O(3) quantum rotors on the breathing pyrochlore lattice

Each site of the infinite breathing pyrochlore lattice (up and down tetrahedra share corners) has a unit vector n with 3 components, whose squared angular momentum L² has levels l(l + 1). A site has 3 up bonds and 3 down bonds.
H = ½ Σ L_i² − 2 Σ_up n_i·n_j − ½ Σ_down n_i·n_j.
Bound the ground-state energy per site, e.

Bounds are rounded outwards (lower ones down, upper ones up). Gaps come from the printed bounds.

Write the coupling as −(15/4)n·γn, where the matrix γ has 4/15 on up bonds and 1/15 on down bonds. Then −1 ≤ γ ≤ 1, and dropping L² gives e ≥ −15/4. Next give each bond the share |γ_ij| of its ends' kinetic energy. Its ground state is rotation invariant, and there it is |γ_ij| times the pendulum L² − (15/2) cos θ, with cos θ = n_i·n_j, which is tridiagonal on the zonal harmonics C_l, since cos θ C_l = ((l + 1)C_(l+1) + l C_(l−1))/(2l + 1). Its off-diagonal entries are negative, so putting any positive numbers in place of the C_l bounds it by the least ratio of a row's value to its C_l. Successive ratios C_l/C_(l−1) = 0.553, 0.326, 0.209, 0.167, 1, 1, … give at least −4.155. The shares add up to ½ per site, so e ≥ −2.078.

Completing a square gives L_i² ≥ div F_i − F_i² for any tangent field F_i. For a matrix B = b(γ), let F_i be the part of (Bn)_i tangent to the sphere, and s = n_i·(Bn)_i. Then L_i² ≥ 2(B_ii − s) + s² − (Bn)_i², and s² − 2s ≥ −1. What is left of H is a quadratic form in unit vectors, which its extreme eigenvalue bounds, so
e ≥ tr b − 1/2 − ½ max(b² + (15/2)γ),
with the trace taken per site and the maximum over −1 ≤ γ ≤ 1. Closed walks, with steps u = 4/15 and v = 1/15, give tr γ² = 3u² + 3v² = 17/75, tr γ³ = 6u³ + 6v³ = 26/225, tr γ⁴ = 21u⁴ + 36u²v² + 21v⁴ ≈ 0.118, tr γ⁵ = 60u⁵ + 90u³v² + 90u²v³ + 60v⁵ = 916/10125 and tr γ⁶ = 183u⁶ + 459u⁴v² + 228u³v³ + 459u²v⁴ + 183v⁶ ≈ 0.0781, while tr γ = 0.
b = 2.23 − 1.68γ has tr b = 2.23 and b² + (15/2)γ = 4.9729 + 0.0072γ + 2.8224γ² ≤ 7.803, so e ≥ −2.172.
b = 2.72 − 1.62γ − 0.84γ² has tr b = 2.5296 and b² + (15/2)γ = 7.3984 − 1.3128γ − 1.9452γ² + 2.7216γ³ + 0.7056γ⁴ ≤ 7.568, so e ≥ −1.755.
b = 2.74 − 1.46γ − 0.7γ² − 0.37γ³ has tr b ≈ 2.53858 and b² + (15/2)γ = 7.5076 − 0.5008γ − 1.7044γ² + 0.0164γ³ + 1.5704γ⁴ + 0.518γ⁵ + 0.1369γ⁶ ≤ 7.546, so e ≥ −1.735.
The spherical model's b = √(7.5 − (15/2)γ) has tr b ≥ 2.6059 by Gauss quadrature, so e ≥ −1.645, which is the spin-wave energy less 1/2, but for rounding and the error of that quadrature.

From above, independent rotors with |ψ|² = exp(κ cos θ) have ⟨cos θ⟩ = m(κ) = coth κ − 1/κ and energy ¼κm − (15/4)m². At κ = 4.9, m = 0.79603 and e ≤ −1.401. The bound from a Jastrow state, |ψ|² = exp(−0.51 × potential energy), is only −0.468. If |ψ|² is the distribution of the directions of correlated Gaussian vectors, the bound is only −1.052.

The table collects the lower bounds, by the degree of b. Gaps to −1.401 are relative to the best trial state's |e|, 1.401.
method | e ≥ | gap | seconds
single bonds | −2.078 | 48% | –
degree 1 | −2.172 | 55% | 0.004
degree 2 | −1.755 | 25% | 0.004
degree 3 | −1.735 | 24% | 0.005
degree 5 | −1.663 | 19% | 0.02
degree 8 | −1.648 | 18% | 0.07
square root | −1.645 | 17% | 0.09
So −1.645 ≤ e ≤ −1.401. Second-order perturbation theory gives −(3/2 × 4 + 3/2 × 1/4)/6 ≈ −1.063, above a trial state. Spin waves give −15/4 + 2.606 ≈ −1.14, above a trial state.

With the coupling scaled, and the better lower bound's gap relative to the size of the upper bound:
factor | e ≥ (bonds) | e ≥ (square root) | e ≤ | state | gap
1/8 | −0.0699 | −0.0308 | −0.0157 | Jastrow | 96%
1/4 | −0.250 | −0.135 | −0.060 | Gaussian | 125%
1/2 | −0.775 | −0.533 | −0.342 | product | 56%
2 | −5.03 | −4.32 | −4.01 | product | 7.7%
4 | −11.39 | −10.29 | −9.90 | product | 3.9%
16 | −52.54 | −50.08 | −49.42 | product | 1.3%